Bazley's bounds for two particles in a three-dimensional trap, with van der Waals repulsion

Two particles in ℝ³ have H = ½(p₁² + p₂² + r₁² + r₂²) + V in oscillator units, with V = 800/r⁶ at distance r. E is the lowest level with relative angular momentum 2 (as for bosons) and an unexcited centre of mass.

Bounds are rounded outwards (lower ones down, upper ones up). Gaps and other percentages come from the printed numbers.

Write the state as f(r) times the free r² exp(−r²/4). On f, H = 5 + K + V, and means ⟨…⟩ have the weight r⁶ exp(−r²/2). Here Krᵏ = k rᵏ − k(k + 5) rᵏ⁻², so Kr² = −14 + 2r². ⟨Krᵏ⟩ = 0 gives ⟨r⁻⁶⟩ = 1/15, ⟨r⁻⁴⟩ = 1/15, ⟨r⁻²⟩ = 1/5, ⟨r²⟩ = 7, ⟨r⁴⟩ = 63, ⟨r⁶⟩ = 693, ⟨r⁸⟩ = 9009 and ⟨r¹⁰⟩ = 135135.

K has eigenfunctions f₀ = 1 and f₁ = 1 − (1/7)r², at 0 and 2, and ⟨f₁²⟩ = ⟨1 − (2/7)r² + (1/49)r⁴⟩ = 1 − 2 + 9/7 = 2/7. If P projects on the first n, Schwarz's inequality gives Bazley's V ≥ P(PV⁻¹P)⁻¹P. K plus this smaller operator is an n × n matrix with all other levels untouched, so its levels are lower bounds. V⁻¹ = r⁶/800 needs
⟨f₀|r⁶|f₀⟩ = ⟨r⁶⟩ = 693
⟨f₀|r⁶|f₁⟩ = ⟨r⁶ − (1/7)r⁸⟩ = 693 − 1287 = −594
⟨f₁|r⁶|f₁⟩ = ⟨r⁶ − (2/7)r⁸ + (1/49)r¹⁰⟩ = 693 − 2574 + 19305/7 = 6138/7.
Normalized, V⁻¹ ≈ [[0.8662, −1.389], [−1.389, 3.836]], which is inverted before rounding.
n = 1 gives the level 800/693 ≈ 1.154 < 2, so E − 5 ≥ 1.154.
For n = 2, inverting and adding K gives [[2.753, 0.997], [0.997, 2.622]], with lowest eigenvalue 2.6875 − √(0.0655² + 0.997²) ≈ 1.688 < 4, so E − 5 ≥ 1.688.

From above, ⟨1/r⁶ − (1/7)/r⁴⟩ = 1/15 − 1/105 = 2/35 and ⟨1/r⁶ − (2/7)/r⁴ + (1/49)/r²⟩ = 1/15 − 2/105 + 1/245 = 38/735 give the Ritz matrix [[53.3333, 85.5236], [85.5236, 146.7619]], with lowest eigenvalue 100.0476 − √(46.7143² + 85.5236²) ≈ 2.598. Here are the bounds on E − 5, with gaps relative to V's shift of this level, about 1.75.
n | lower | upper | gap
1 | 1.154 | 53.334 | 2982%
2 | 1.688 | 2.598 | 52%
4 | 1.704 | 1.768 | 3.7%
8 | 1.7469 | 1.7538 | 0.39%
16 | 1.74857 | 1.74904 | 0.027%
32 | 1.748826 | 1.748839 | 0.00074%
The last step divides the gap by 0.027/0.00074 ≈ 36, and 56% of the rest is the lower bound's, measured from the middle of the final enclosure. Inner projections and Rayleigh–Ritz on 24 powers of r, odd ones included (0.26 s), give 1.74883305 ≤ E − 5 ≤ 1.74883348. Altogether 6.74883305 ≤ E ≤ 6.74883348.